Where Temple's bound loses for ¹Σg⁺, ³Σu⁺ and ¹Σu⁺ in Be₂⁶⁺ at R = 0.25 bohr

Two electrons move in the continuum around fixed nuclei: Be(1) and Be(2) are a distance R apart, where R = 0.25. In atomic units Ĥ = h₁ + h₂ + 1/r₁₂, with h = −∇²/2 − 4/r_Be(1) − 4/r_Be(2). Energies omit the nuclear repulsion, 16/0.25 = 64. The point group is D∞h, of whose rotations about the z axis only multiples of 45° are used to sort the states. In each of the sectors ¹Σg⁺ (totally symmetric), ³Σu⁺ (transforming like z) and ¹Σu⁺, the levels are E₀ ≤ E₁ ≤ …, with each multiplet counted once. How is a trial function's residual spread over kinetic energy, and what does weighting it gain?

Bounds are rounded outwards (lower ones and ρ down, upper ones up), and gaps and percentages come from the printed numbers. Gaps, w and w·m are rounded up, and shares of ‖r‖² down.

Certified lower bounds on the levels of h include −23.231 (1σg), −9.038 (1σu), −6.768 (2σg), −3.830 (2σu), −3.603 (3σg) and −2.111 (3σu). Their sums bound the levels of Ĥ, as the repulsion is positive. Bazley's projection, 1/r₁₂ ≥ (Q r₁₂ Q)⁻¹ with Q spanned by the pairs of 43 orbitals, restores part of it:

sector | some low configurations without repulsion | Bazley's E₀ ≥ | Bazley's E₁ ≥
¹Σg⁺ | (1σg)² −46.462, 1σg 2σg −29.999, 1σg 3σg −26.834 | −43.208 | −28.610
³Σu⁺ | 1σg 1σu −32.269, 1σg 2σu −27.061, 1σg 3σu −25.342 | −30.532 | −26.253
¹Σu⁺ | 1σg 1σu −32.269, 1σg 2σu −27.061, 1σg 3σu −25.342 | −30.077 | −26.167

For a normalized ψ of K symmetrized correlated Gaussians, λ = ⟨Ĥ⟩ is an upper bound and r = (Ĥ − λ)ψ is the residual. If λ < ρ ≤ E₁, then (Ĥ − E₀)(Ĥ − ρ) ≥ 0, which gives Temple's E₀ ≥ λ − ‖r‖²/(ρ − λ). Even with half its kinetic energy, h is certified to stay above −36. So with T the electrons' kinetic energy and any s > 0, Ĥ + c ≥ (T + s)/2 for c = 72 + s/2. Dividing the product by Ĥ + c discounts the residual's short wavelengths, and gives the weighted bound E₀ ≥ λ − μ(ρ + c)/(ρ − λ) for a certified μ ≥ 2⟨r|(T + s)⁻¹|r⟩. Both norms are rounded up far enough to cover the rounding of λ.

Both norms come from m(t) = ⟨r|exp(−tT)|r⟩, in which kinetic energies above about 1/t are damped: ‖r‖² = m(0), and μ must be at least 2∫exp(−st)m(t)dt over t > 0. That integrand is convex, so trapezoids overestimate it, and any μ ≥ Σ w·m will do. The weight w is exp(−st) times the lengths of the intervals beside t, with 2/s for the unbounded one. Each sector's first table has m for several bases, and that sum for the largest, all rounded up. Its second compares some smaller bases' gaps with their error, estimated by the height δ of their λ above the best one.

¹Σg⁺ has ρ = −28.61, s = 20 and c = 82:

t | m, K = 8 | m, K = 32 | m, K = 128 | w | w·m
0 | 74.2 | 13.7 | 2.55 | 5.00×10⁻⁸ | 1.28×10⁻⁷
5×10⁻⁸ | not computed | not computed | 0.454 | 2.00×10⁻⁷ | 9.08×10⁻⁸
2×10⁻⁷ | not computed | not computed | 0.0931 | 9.50×10⁻⁷ | 8.85×10⁻⁸
1×10⁻⁶ | not computed | 3.72 | 0.0172 | 4.80×10⁻⁶ | 8.26×10⁻⁸
5×10⁻⁶ | not computed | 1.29 | 0.00455 | 1.90×10⁻⁵ | 8.65×10⁻⁸
2×10⁻⁵ | 26.7 | 0.602 | 0.00164 | 9.50×10⁻⁵ | 1.56×10⁻⁷
0.0001 | 9.16 | 0.174 | 0.000505 | 0.000480 | 2.43×10⁻⁷
0.0005 | 3.92 | 0.0363 | 0.000157 | 0.00189 | 2.97×10⁻⁷
0.002 | 1.72 | 0.00896 | 4.32×10⁻⁵ | 0.00913 | 3.95×10⁻⁷
0.01 | 0.282 | 0.00131 | 5.65×10⁻⁶ | 0.0393 | 2.23×10⁻⁷
0.05 | 0.0228 | 9.66×10⁻⁵ | 5.53×10⁻⁷ | 0.0516 | 2.86×10⁻⁸

The sum is at most 1.82×10⁻⁶. With μ = 1.82×10⁻⁶ and λ = −43.01321281 the gap is 1.82×10⁻⁶·53.39/14.40321281 ≤ 0.00000675, against Temple's 2.55/14.40321281 ≤ 0.178. So E₀ ∈ [−43.01321956, −43.01321281].

K | λ | δ | ‖r‖² | μ | Temple gap/δ | weighted gap/δ
2 | −42.638 | 0.375 | 299 | 0.868 | 57 | 8.8
4 | −42.930 | 0.0832 | 166 | 0.199 | 139 | 8.9
8 | −42.993 | 0.0202 | 74.2 | 0.0438 | 255 | 8.0
16 | −43.0110 | 0.00221 | 38.2 | 0.00582 | 1200 | 9.8
32 | −43.01306 | 0.000153 | 13.7 | 0.000405 | 6217 | 9.8

³Σu⁺ has ρ = −26.253, s = 20 and c = 82:

t | m, K = 16 | m, K = 64 | m, K = 256 | w | w·m
0 | 52.0 | 6.72 | 1.76 | 2.00×10⁻⁷ | 3.52×10⁻⁷
2×10⁻⁷ | not computed | not computed | 0.0852 | 1.00×10⁻⁶ | 8.52×10⁻⁸
1×10⁻⁶ | not computed | 1.55 | 0.0103 | 4.80×10⁻⁶ | 4.95×10⁻⁸
5×10⁻⁶ | not computed | 0.397 | 0.00257 | 1.90×10⁻⁵ | 4.89×10⁻⁸
2×10⁻⁵ | 21.0 | 0.112 | 0.00115 | 9.50×10⁻⁵ | 1.10×10⁻⁷
0.0001 | 6.78 | 0.0333 | 0.000528 | 0.000480 | 2.54×10⁻⁷
0.0005 | 1.66 | 0.00963 | 0.000222 | 0.00189 | 4.20×10⁻⁷
0.002 | 0.483 | 0.00275 | 7.99×10⁻⁵ | 0.00913 | 7.30×10⁻⁷
0.01 | 0.0785 | 0.000350 | 1.28×10⁻⁵ | 0.0393 | 5.04×10⁻⁷
0.05 | 0.00595 | 2.27×10⁻⁵ | 8.18×10⁻⁷ | 0.0516 | 4.23×10⁻⁸

The sum is at most 2.60×10⁻⁶. With μ = 2.60×10⁻⁶ and λ = −30.5081362 the gap is 2.60×10⁻⁶·55.747/4.2551362 ≤ 0.0000341, against Temple's 1.76/4.2551362 ≤ 0.414. So E₀ ∈ [−30.5081703, −30.5081362].

K | λ | δ | ‖r‖² | μ | Temple gap/δ | weighted gap/δ
1 | −28.439 | 2.07 | 265 | 3.25 | 59 | 40
2 | −29.462 | 1.05 | 238 | 1.80 | 71 | 30
4 | −30.187 | 0.321 | 187 | 0.649 | 148 | 29
8 | −30.435 | 0.0731 | 102 | 0.146 | 334 | 27

¹Σu⁺ has ρ = −26.167, s = 20 and c = 82:

t | m, K = 16 | m, K = 64 | m, K = 256 | w | w·m
0 | 61.3 | 7.69 | 2.16 | 2.00×10⁻⁷ | 4.32×10⁻⁷
2×10⁻⁷ | not computed | not computed | 0.232 | 1.00×10⁻⁶ | 2.32×10⁻⁷
1×10⁻⁶ | not computed | 1.84 | 0.0446 | 4.80×10⁻⁶ | 2.15×10⁻⁷
5×10⁻⁶ | not computed | 0.468 | 0.0135 | 1.90×10⁻⁵ | 2.57×10⁻⁷
2×10⁻⁵ | 29.7 | 0.143 | 0.00565 | 9.50×10⁻⁵ | 5.37×10⁻⁷
0.0001 | 11.5 | 0.0410 | 0.00173 | 0.000480 | 8.31×10⁻⁷
0.0005 | 2.73 | 0.0115 | 0.000354 | 0.00189 | 6.70×10⁻⁷
0.002 | 0.755 | 0.00294 | 7.54×10⁻⁵ | 0.00913 | 6.89×10⁻⁷
0.01 | 0.136 | 0.000389 | 7.95×10⁻⁶ | 0.0393 | 3.13×10⁻⁷
0.05 | 0.0162 | 3.78×10⁻⁵ | 5.73×10⁻⁷ | 0.0516 | 2.96×10⁻⁸

The sum is at most 4.21×10⁻⁶. With μ = 4.21×10⁻⁶ and λ = −29.9646792 the gap is 4.21×10⁻⁶·55.833/3.7976792 ≤ 0.0000619, against Temple's 2.16/3.7976792 ≤ 0.569. So E₀ ∈ [−29.9647411, −29.9646792].

K | λ | δ | ‖r‖² | μ | Temple gap/δ | weighted gap/δ
1 | −27.954 | 2.01 | 260 | 3.22 | 72 | 50
2 | −28.874 | 1.09 | 232 | 1.84 | 79 | 35
4 | −29.644 | 0.321 | 185 | 0.655 | 166 | 33
8 | −29.884 | 0.0807 | 97.3 | 0.167 | 324 | 31
16 | −29.952 | 0.0127 | 61.3 | 0.0279 | 1275 | 32

At most 2.72 m(t) of ‖r‖² can lie at kinetic energies T < 1/t, so the rest lies higher. That share is shown for the largest basis, using a lower bound on its ‖r‖². The table also gives the factors by which the error and the two norms fall as K grows, and the enclosure's width relative to the ionization energy (the ion's ground energy, from a separate trial function, less this level's upper bound: −23.228 + 43.013 = 19.785 for ¹Σg⁺, −23.228 + 30.508 = 7.280 for ³Σu⁺, −23.228 + 29.964 = 6.736 for ¹Σu⁺).

sector | share of ‖r‖² | K | δ falls by | μ by | ‖r‖² by | width | seconds for the largest basis
¹Σg⁺ | 1 − 2.72·0.0931/2.54 ≥ 90% at T > 5000000 | 8 → 32 | 132 | 108 | 5.4 | 0.000034% | 16
³Σu⁺ | 1 − 2.72·0.0852/1.73 ≥ 86% at T > 5000000 | 2 → 8 | 14 | 12 | 2.3 | 0.00047% | 41
¹Σu⁺ | 1 − 2.72·0.232/2.10 ≥ 69% at T > 5000000 | 4 → 16 | 25 | 23 | 3.0 | 0.00092% | 47